Cutting 1,8-diphenyloctatetraene into fragments: lower bounds in the Hubbard model

The molecule is C₂₀H₁₈, with the SMILES C(C=CC=Cc1ccccc1)=CC=Cc1ccccc1. Its 20 carbons, numbered in that order, have one π orbital each, and the 21 bonds are 1–2–…–11, 12–13–…–20, 1–12, 6–11 and 15–20. The Hamiltonian is H = −t Σ hᵢⱼ + U Σ nᵢ↑nᵢ↓, where hᵢⱼ = Σσ (c†ᵢσ cⱼσ + h.c.) hops along a bond. Here t = 1 and U = 3, so energies are in units of t.

We bound E₀, the lowest energy of this finite lattice model with 20 π electrons, using interacting pieces of at most six atoms.

Bounds are rounded outwards (lower ones down, upper ones up), unless marked “about”. Gaps and percentages come from the printed numbers.

From above, the best determinant found, which breaks spin symmetry with |n↑ − n↓| up to 0.65, gives −12.466 and a matrix-product state of bond dimension 300 gives E₀ ≤ −14.670, with a hopping energy of −23.2. For a lower bound, put xᵢ = nᵢ − 1 and qᵢ = xᵢ²/2. Since Σxᵢ = 0, the on-site terms equal 3Σqᵢ. If H is cut into pieces, E₀ is at least the sum of their lowest eigenvalues, each taken over all electron numbers N and spins S (Anderson's bound).

Start with the stars (an atom and its neighbours). Each term is shared equally among those of the 20 pieces that contain it. Like pieces share a row.

piece | how many | N, S | energy ≥
−(1/2)(h₁₂ + h₂₃) + q₁ + q₂ + q₃ | 12 | 3, 1/2 | −0.91005
−(1/2)(h₄₅ + h₅₆) + q₄ + q₅ + (3/4)q₆ | 6 | 3, 1/2 | −0.93882
−(1/2)(h₅₆ + h₆₇ + h₆,₁₁) + q₅ + q₇ + q₁₁ + (3/4)q₆ | 2 | 4, 1 | −1.21796

So E₀ ≥ −12×0.91005 − 6×0.93882 − 2×1.21796 = −18.98944. The pieces' ground states disagree: ⟨h₅₆⟩ is 1.09 in {5, 6, 7, 11} but 1.37 in {4, 5, 6} (the symmetry-averaged trial state has 0.75), and ⟨q₅⟩ is 0.092 in {5, 6, 7, 11} but 0.175 in {4, 5, 6} (the trial state has 0.129). Moving a little of a term to the piece where it contributes the higher energy raises the sum.

The next table tunes the shares, then adds a free-electron piece that spans the whole graph (its minimum is −Σ|one-electron levels|), and then lets overlapping pieces trade terms Sᵢ·Sⱼ, xᵢxⱼ and longer hops that cancel in the sum. A linking piece is a bond that those rings miss, with its neighbours if that makes at most six.

pieces | how many | atoms in each | equal | tuned | free piece | trades | gap/hopping energy | seconds
bonds | 21 | 2 | −29.62 | −29.60 | −22.79 | −22.79 | 35% | 0.7
stars | 20 | 3–4 | −18.99 | −17.37 | −17.37 | −17.15 | 11% | 1.3
connected triples | 24 | 3 | −19.65 | −18.23 | −17.96 | −17.91 | 14% | 1.7
hexagons with linking pieces | 11 | 4–6 | −17.55 | −16.09 | −16.09 | −15.57 | 3.9% | 5.2
connected sets of four | 29 | 4 | −19.60 | −16.72 | −16.72 | −15.87 | 5.2% | 2.0
bonds with all their neighbours | 21 | 4–5 | −18.86 | −16.60 | −16.60 | −15.75 | 4.7% | 2.3

For the hexagons with linking pieces, the three steps remove 51%, 0% and 18% of the equal shares' gap. Without the free piece, the tuned bonds do worse than simply dropping U, which gives about −26.47.

Here is a whole certificate on the hexagons with linking pieces, with the shares from the column “tuned” rounded. Copies are images under the symmetries of H. A piece's slack is its mean in the symmetry-averaged trial state less its bound.

piece | copies | N, S | energy ≥ | slack
−0.2h₁₂ − 0.45h₂₃ − 0.15h₃₄ + 0.2q₁ + 1.3q₂ + 1.05q₃ + 0.05q₄ | 2 | 4, 0 | −0.634 | 0.089
−0.6h₁₂ − 0.35(h₁,₁₂ + h₂₃) + 1.75(q₁ + q₂) + 0.2(q₃ + q₁₂) | 1 | 4, 0 | −1.066 | 0.145
−0.2h₁,₁₂ − 0.85h₁₂,₁₃ − 0.7h₁₃,₁₄ − 0.25q₁ + 1.75q₁₂ + 3q₁₃ + 0.95q₁₄ | 2 | 3, 1/2 or 5, 1/2 | −1.400 | 0.182
−0.05h₄₅ + 0.1q₄ + 0.05q₅ | 2 | 2, 0 | −0.070 | 0.023
−0.25h₄₅ − h₅₆ − 0.75(h₆₇ + h₆,₁₁) − 0.15q₄ + 2q₅ + 3.55q₆ + 0.4(q₇ + q₁₁) | 2 | 5, 1/2 | −2.061 | 0.274
−0.25(h₆₇ + h₆,₁₁) − (h₇₈ + h₈₉ + h₉,₁₀ + h₁₀,₁₁) − 0.55q₆ + 2.6(q₇ + q₁₁) + 3(q₈ + q₉ + q₁₀) | 2 | 6, 0 | −3.382 | 0.103

So E₀ ≥ −2×0.634 − 1.066 − 2×1.400 − 2×0.070 − 2×2.061 − 2×3.382 = −16.160. The slacks of all copies add up to 1.487, which is this certificate's gap up to rounding, and 37% of that lies in the piece on {4, 5, 6, 7, 11} and its image. The best entry in the table of all the cuts gives −15.57 ≤ E₀ ≤ −14.670.